Thermal correlation of the spin-½ Heisenberg ferromagnet in a field on the sawtooth chain at T = 16

The infinite sawtooth chain has sites A and B in each cell (x). With a bare letter meaning cell 0, the bonds of type 1 are the translates of A–B and A–B(−1); those of type 2 are the translates of A–A(1). Each site has Pauli matrices σ = (X, Y, Z), and H is the sum of −σᵢ·σⱼ over bonds of type 1, −2 σᵢ·σⱼ over bonds of type 2 and −4 Zᵢ over sites. Bound ⟨Z₁Z₂⟩, where spin 1 is on A and spin 2 is on A(1), in any equilibrium state at temperature T = 16 that has all of H's symmetries.

Bounds are rounded outwards (lower ones down, upper ones up), unless marked "about". Gaps come from the printed numbers.

In equilibrium no local operator a can lower the free energy, which gives the energy–entropy balance ⟨a†[H,a]⟩/T ≥ ⟨a†a⟩ ln(⟨a†a⟩/⟨aa†⟩). The right side is convex, and so at least its tangent (1 + t)⟨a†a⟩ − c⟨aa†⟩ whenever c ≥ eᵗ.

Number the nearby sites 3 = B, 4 = B(−1), 5 = A(−1), 6 = B(1), 7 = A(2). Then [H, X₁] = 2iZ₁Y₃ − 2iY₁Z₃ + 2iZ₁Y₄ − 2iY₁Z₄ + 4iZ₁Y₂ + 4iZ₁Y₅ − 4iY₁Z₂ − 4iY₁Z₅ − 8iY₁ and [H, Z₁] = 2iY₁X₃ − 2iX₁Y₃ + 2iY₁X₄ − 2iX₁Y₄ + 4iY₁X₂ + 4iY₁X₅ − 4iX₁Y₂ − 4iX₁Y₅, and so on. Symmetry, with complex conjugation, reduces the averages needed below to m₁ = ⟨Z₁Z₂⟩, m₂ = ⟨X₁X₂⟩, m₃ = ⟨X₁X₃⟩, m₄ = ⟨Z₁Z₃⟩, m₅ = ⟨X₂X₄⟩, m₆ = ⟨X₂X₅⟩, m₇ = ⟨Z₂Z₄⟩, m₈ = ⟨Z₂Z₅⟩, m₉ = ⟨Z₁⟩, m₁₀ = ⟨Z₃⟩, m₁₁ = ⟨X₁X₂Z₅⟩, m₁₂ = ⟨X₁Z₂X₃⟩, m₁₃ = ⟨X₁Z₂X₄⟩, m₁₄ = ⟨Z₁Z₂Z₄⟩, m₁₅ = ⟨Z₁Z₂Z₃⟩ and m₁₆ = ⟨Z₁Z₂Z₅⟩. Each inequality is scaled to whole numbers.

For a lower bound:
a = X₂ − X₁ − iY₁Z₂ + iZ₁Y₂ has ⟨a†a⟩ = 4 − 4m₁ − 8m₂, ⟨aa†⟩ = 4 + 4m₁ and ⟨a†[H,a]⟩ = −32 + 48m₁ + 96m₂ + 16m₃ + 8m₄ − 16m₅ − 32m₆ − 8m₇ − 16m₈, and with t = −1/8, c = 23/26 gives −51 + 261m₁ + 338m₂ + 26m₃ + 13m₄ − 26m₅ − 52m₆ − 13m₇ − 26m₈ ≥ 0.
a = X₂ + X₁ + iY₁Z₂ + iZ₁Y₂ has ⟨a†a⟩ = 4 − 4m₁ + 8m₂, ⟨aa†⟩ = 4 + 4m₁ and ⟨a†[H,a]⟩ = 16m₁ + 32m₂ + 48m₃ + 8m₄ + 16m₅ + 32m₆ − 8m₇ − 16m₈, and with t = 1, c = 11/4 gives 6 + 40m₁ − 28m₂ + 6m₃ + m₄ + 2m₅ + 4m₆ − m₇ − 2m₈ ≥ 0.
The positive operator (1 − X₂X₃)(1 − Y₂Y₃) gives 1 − 2m₃ − m₄ ≥ 0.
Added with weights 1, 12, 24, these make 45 + 741m₁ + 2m₂ + 50m₃ + m₄ − 2m₅ − 4m₆ − 25m₇ − 50m₈ ≥ 0. As no m exceeds 1 in size, m₁ ≥ −179/741, about −0.242.

For an upper bound:
a = X₁X₂ + Y₁Y₂ has ⟨a†a⟩ = 2 − 2m₁, ⟨aa†⟩ = 2 − 2m₁ and ⟨a†[H,a]⟩ = 16m₁ + 16m₂ + 16m₃ + 8m₄ − 8m₇ − 16m₈, and with t = 0, c = 1 gives 2m₁ + 2m₂ + 2m₃ + m₄ − m₇ − 2m₈ ≥ 0.
a = X₂ + iY₂ − Z₁X₂ − iZ₁Y₂ has ⟨a†a⟩ = 4 + 4m₁ − 8m₉, ⟨aa†⟩ = 4 − 4m₁ and ⟨a†[H,a]⟩ = −16 + 32m₂ + 32m₃ + 24m₄ + 8m₇ + 16m₈ + 16m₉ − 16m₁₀ − 32m₁₁ − 16m₁₂ − 16m₁₃ − 8m₁₄ − 8m₁₅ − 16m₁₆, and with t = 1/4, c = 9/7 gives −12 − 142m₁ + 28m₂ + 28m₃ + 21m₄ + 7m₇ + 14m₈ + 154m₉ − 14m₁₀ − 28m₁₁ − 14m₁₂ − 14m₁₃ − 7m₁₄ − 7m₁₅ − 14m₁₆ ≥ 0.
a = X₂ − iY₂ + Z₁X₂ − iZ₁Y₂ has ⟨a†a⟩ = 4 + 4m₁ + 8m₉, ⟨aa†⟩ = 4 − 4m₁ and ⟨a†[H,a]⟩ = 48 + 64m₁ + 32m₂ + 32m₃ + 24m₄ + 8m₇ + 16m₈ + 112m₉ + 16m₁₀ + 32m₁₁ + 16m₁₂ + 16m₁₃ + 8m₁₄ + 8m₁₅ + 16m₁₆, and with t = 3/2, c = 9/2 gives 22 − 48m₁ + 4m₂ + 4m₃ + 3m₄ + m₇ + 2m₈ − 26m₉ + 2m₁₀ + 4m₁₁ + 2m₁₂ + 2m₁₃ + m₁₄ + m₁₅ + 2m₁₆ ≥ 0.
a = X₂ − X₁ + iY₁Z₂ − iZ₁Y₂ has ⟨a†a⟩ = 4 + 4m₁, ⟨aa†⟩ = 4 − 4m₁ − 8m₂ and ⟨a†[H,a]⟩ = 32 + 48m₁ + 32m₂ + 32m₃ + 24m₄ + 8m₇ + 16m₈ + 64m₉, and with t = 3/2, c = 9/2 gives 20 − 50m₁ − 68m₂ + 4m₃ + 3m₄ + m₇ + 2m₈ + 8m₉ ≥ 0.
The positive operator (1 − X₂X₃)(1 − Y₂Y₃) gives 1 − 2m₃ − m₄ ≥ 0.
Added with weights 58, 4, 25, 5, 173, these make 775 − 1902m₁ − 12m₂ + 2m₃ + 59m₄ + 6m₉ − 6m₁₀ − 12m₁₁ − 6m₁₂ − 6m₁₃ − 3m₁₄ − 3m₁₅ − 6m₁₆ ≥ 0. As no m exceeds 1 in size, m₁ ≤ 448/951, about 0.471.

Imposing this for every a on k connected sites, at 12 equally spaced t up to ±1.1, with stationarity and positive density matrices on k + 1 sites, is a semidefinite program. Gaps are relative to a 14-site cluster's uncertified 0.20.
k | shapes of k sites | unknown averages | m₁ ≥ | m₁ ≤ | gap | time
1 | 2 | 6 | −0.753 | 1.000 | 877% | 0.2 s
2 | 2 | 25 | 0.096 | 0.301 | 103% | 0.3 s
3 | 4 | 106 | 0.154 | 0.253 | 50% | 6 s

At k = 3, the range is [−1.000, 1.000] without the balance inequalities, [0.129, 0.569] with only the negative t, [0.088, 0.255] with only the positive t, and [0.147, 0.262] with four t up to ±0.9. Leaving out stationarity changes neither end by as much as 0.001. At other temperatures, with the t spaced to suit, it is [0.031, 0.039] at T = 64, [0.065, 0.094] at T = 32, [0.411, 0.636] at T = 8 and [0.800, 0.943] at T = 4.